Closed-form bounds for a C₁₆H₁₂ hydrocarbon with three hexagons in the Hubbard model

The molecule is C₁₆H₁₂, with the SMILES C=Cc1ccc2c(ccc3ccccc32)c1. Its 16 carbons, numbered in that order, have one π orbital each, and the 18 bonds are 1–2–…–15, 3–16, 6–15, 7–16 and 10–15. The Hamiltonian is H = −t Σ hᵢⱼ + U Σ nᵢ↑nᵢ↓, where hᵢⱼ = Σσ (c†ᵢσ cⱼσ + h.c.) hops along a bond. Here t = 1 and U = 12, so energies are in units of t.

We bracket E₀, the lowest energy of this finite lattice model with 16 π electrons, from the bond graph and its spectrum. Working figures are rounded, while bounds come from interval arithmetic.

Bounds are rounded outwards (lower ones down, upper ones up), and working figures to the nearest. Gaps and percentages come from the printed bounds, and a percentage after “at least” is rounded down.

The graph is bipartite, with the eight atoms 1, 3, 5, 7, 9, 11, 13 and 15 on one sublattice and eight on the other, so by Lieb's theorem the ground state has spin 0. Its adjacency matrix A has no zero eigenvalues, and the eigenvalues are ±x, where y = x² solves y⁸ − 18y⁷ + 128y⁶ − 467y⁵ + 950y⁴ − 1093y³ + 686y² − 212y + 25 = 0. So x = 2.4506, 2.0470, 1.6180, 1.4512, 1.1612, 1, 0.6180 and 0.5915. Dropping the repulsion gives E₀ ≥ −2Σx ≥ −21.876.

At half filling the repulsion equals 6Σ(nᵢ − 1)². Give each atom all of its repulsion and half of each hop. Its d neighbours act as one orbital with hopping √d/2, so that star's lowest energy is 3 − √(9 + d). With one of degree 1, 10 of degree 2 and five of degree 3, E₀ ≥ −0.1623 − 10×0.3167 − 5×0.4642 = −5.6503.

Langer and Mattis's bound splits H − 48 by spin, into two copies of Tσ + 3Σsᵢ(nᵢσ − ½), where Tσ is one spin's hopping and sᵢ = 2nᵢ,−σ − 1 = ±1 is conserved. With s the diagonal matrix of those signs, each is at least −½tr√(A² + 9 − 3(As + sA)). Changing sign on one sublattice reverses only the last term, so by concavity it can be dropped:
E₀ ≥ 48 − tr√(A² + 9) ≈ 48 − 2(3.8737 + 3.6318 + 3.4085 + 3.3326 + 3.2169 + 3.1623 + 3.0630 + 3.0578) = −5.4932, and the certified bound is E₀ ≥ −5.494.

Counting closed walks avoids the eigenvalues. From tr A² = 36, Jensen's inequality gives E₀ ≥ 48 − 16√(9/4 + 9) ≥ −5.666. The graph has 18 bonds, 25 two-bond paths, 35 three-bond paths, five three-armed stars and three 6-cycles, so tr A⁴ = 2×18 + 4×25 = 136 and tr A⁶ = 2×18 + 12×25 + 6×35 + 12×5 + 12×3 = 642. The Gauss rule with these moments of y = x² has nodes at the roots of 110y² − 672y + 577, 1.0335 and 5.0756, with weights 11.1846 and 4.8154. It can only overestimate √(y + 9), whose fourth derivative is negative, so E₀ ≥ −5.495, which recovers 99% of the 0.172 that Jensen lost.

For upper bounds, let the two spins fill the negative levels of −A with opposite staggered potentials ±Δ. At Δ = 5.8, with ω = √(x² + Δ²), each eigenvalue ±x contributes −x²/ω to the hopping energy and Δ/ω to the total staggered moment.

x | eigenvalues | ω | x²/ω | Δ/ω
2.4506 | 2 | 6.2965 | 0.9538 | 0.9211
2.0470 | 2 | 6.1506 | 0.6813 | 0.9430
1.6180 | 2 | 6.0215 | 0.4348 | 0.9632
1.4512 | 2 | 5.9788 | 0.3522 | 0.9701
1.1612 | 2 | 5.9151 | 0.2280 | 0.9805
1.0000 | 2 | 5.8856 | 0.1699 | 0.9855
0.6180 | 2 | 5.8328 | 0.0655 | 0.9944
0.5915 | 2 | 5.8301 | 0.0600 | 0.9948

The hopping energy is −5.8910, and the moment per atom is m = 0.96908. Each atom's double occupancy is (1 − mᵢ²)/4, and uneven moments only lower the total, so this spin-density wave's repulsion is at most 48(1 − m²) ≈ 2.9224, and E₀ ≤ −2.968.

A product of singlets puts the six-electron ground state on the hexagons {3, 4, 5, 6, 7, 16} and {10, 11, 12, 13, 14, 15} (at most −1.3998 each) and the two-electron one on 1–2 and 8–9 (6 − √40 = −0.3246 each). The other four bonds average to zero, so E₀ ≤ −3.448.

With the product of singlets, −5.494 ≤ E₀ ≤ −3.448, a gap of 59% of that state's binding energy from separate atoms. A matrix-product state of bond dimension 200 reaches −3.942, so at least 24% of that gap is on the upper side. Redoing the closed-form constructions at other U, with Δ retuned (to 0, the free determinant, for U ≤ 2), gives:

U | E₀ ≥ | ≤ spin-density wave | ≤ product of singlets | gap to the best of these
0.5 | −19.990 | −19.875 | −18.081 | 0.58%
1 | −18.326 | −17.875 | −16.325 | 2.5%
2 | −15.578 | −13.875 | −13.290 | 12%
4 | −11.748 | −8.277 | −8.994 | 31%
8 | −7.593 | −4.397 | −5.040 | 51%
16 | −4.268 | −2.236 | −2.613 | 63%